Magnetization steps of spins 1/2 on a tube of 3 stacked pentagons

All 15 sites have spin s = 1/2. H = Σ J Sᵢ·Sⱼ over 25 bonds:
J = 3 on 1–2, 1–5, 2–3, 3–4, 4–5, 6–7, 6–10, 7–8, 8–9, 9–10, 11–12, 11–15, 12–13, 13–14, 14–15
J = 1 on 1–6, 2–7, 3–8, 4–9, 5–10, 6–11, 7–12, 8–13, 9–14, 10–15
Bound the lowest energy E(S) of each total spin. With M the total Sᶻ, which M are provably the ground state's in H − hM?

Bounds on E(S) are rounded outwards (lower ones down, upper ones up), and the largest ε is rounded up. Gaps, steps and percentages come from the printed numbers.

The polarized state has E(15/2) = 15×0.75 + 10×0.25 = 13.75. A magnon Σ uᵢS⁻ᵢ lowers this by ε if εuᵢ = Σⱼ J sⱼ(uᵢ − uⱼ). Here Σⱼ J sⱼ is 3.5 on {1…5,11…15} and 4 on {6…10}, which leads to ε(ε − 1/2)(ε − 3/2)(ε² − (15/2)ε + 45/4)²(ε² − (17/2)ε + 61/4)²(ε² − (21/2)ε + 99/4)² = 0. The largest ε is the top root of ε² − (21/2)ε + 99/4, just under 6.9271 (2-fold). Magnons are bosons whose hard cores and SᶻSᶻ repulsion (J > 0) only raise the energy, so E(15/2 − k) ≥ 13.75 − 6.9271k, and ε is the saturation field.

For S = 5/2, split H − 6M into solvable pieces and their symmetry images, whose minima add up to a lower bound. S(A) sums the spins on the sites A, and a ⊗ b → c gives the sizes of two spins and of their sum. M′ is a piece's own M:
  2.5 S₁·S₂ − 2.5M′ is least at 1/2 ⊗ 1/2 → 0: 2.5×(−0.75) − 2.5×0 = −1.875; likewise S₁·S₅, S₂·S₃, S₃·S₄, S₄·S₅, S₁₁·S₁₂, S₁₁·S₁₅, S₁₂·S₁₃, S₁₃·S₁₄ and S₁₄·S₁₅
  2 S₆·S₇ − 2M′ is least at 1/2 ⊗ 1/2 → 0: 2×(−0.75) − 2×0 = −1.5; likewise S₆·S₁₀, S₇·S₈, S₈·S₉ and S₉·S₁₀
  0.5 S(1,7)·S(2,6) − 0.5M′ is least at 1 ⊗ 1 → 0: 0.5×(−2) − 0.5×0 = −1 [10 images]
Bonds in several pieces get their full J: 2.5 + 0.5 = 3 on 1–2; 2×0.5 = 1 on 1–6; 2 + 2×0.5 = 3 on 6–7 (and bonds equivalent by symmetry). The pieces' fields total 2×2.5 + 2×0.5 = 6 on 1…5, 11…15; 2×2 + 4×0.5 = 6 on 6…10. The sum is −10×1.875 − 5×1.5 − 10×1 = −36.25, so at M = S, E(S) ≥ −36.25 + 6S.

A moment bound minimizes ⟨H⟩ requiring only ⟨O†O⟩ ≥ 0 for spin polynomials O of a given degree (at degree 3, scalars and vectors on connected sites), and that S² acts as S(S+1) in the moments used. From degree 2 it also uses two facts about a sector's lowest state: ⟨[H, Sᵢ·Sⱼ×Sₖ]⟩ = 0, and ⟨[O, [H, O]]⟩ ≥ 0 for O = Σ c Sᵢ·Sⱼ. At S = 5/2 the sizes are 10 (<0.1 s), 251 (0.5 s) and 967 (2 s) moments. Certified bounds on E(S), with the pieces retuned for each S:
S | multiplets | magnons ≥ | pieces ≥ | degree 1 ≥ | degree 2 ≥ | degree 3 ≥ | trial ≤
13/2 | 14 | 6.822 | 6.250 | −12.951 | 6.740 | 6.822 | 6.823
11/2 | 90 | −0.105 | −1.250 | −18.781 | −0.106 | 0.281 | 0.603
9/2 | 350 | −7.032 | −8.750 | −23.713 | −6.171 | −5.688 | −5.078
7/2 | 910 | −13.959 | −15.250 | −27.747 | −11.415 | −10.906 | −9.949
5/2 | 1638 | −20.886 | −21.250 | −30.884 | −15.563 | −14.985 | −14.141
3/2 | 2002 | −27.813 | −25.000 | −33.125 | −18.356 | −17.915 | −17.610
1/2 | 1430 | −34.740 | −25.000 | −34.469 | −19.500 | −19.027 | −18.831

Relative to the spectrum's width, about 13.75 + 18.831 = 32.581, the worst gaps to the trial energies are 49% for magnons (at S = 1/2), 23% for pieces (at S = 3/2), 61% for degree 1 (at S = 13/2), 4.5% for degree 2 (at S = 7/2) and 2.9% for degree 3 (at S = 7/2).

M = S is lowest wherever its trial energy − hS is below the lower bound − hS′ of every other spin S′. That proves these steps below saturation:
  M = 1/2 between h = 0 and −17.915 + 18.831 = 0.916
  M = 3/2 between h = −17.61 + 19.027 = 1.417 and −14.985 + 17.61 = 2.625
  M = 13/2 between h = 6.823 − 0.281 = 6.542 and 13.75 − 6.823 = 6.927
The widest of these, at 1/5 of the full M, spans 17% of the saturation field. The table leaves M = 5/2, 7/2, 9/2 and 11/2 undecided.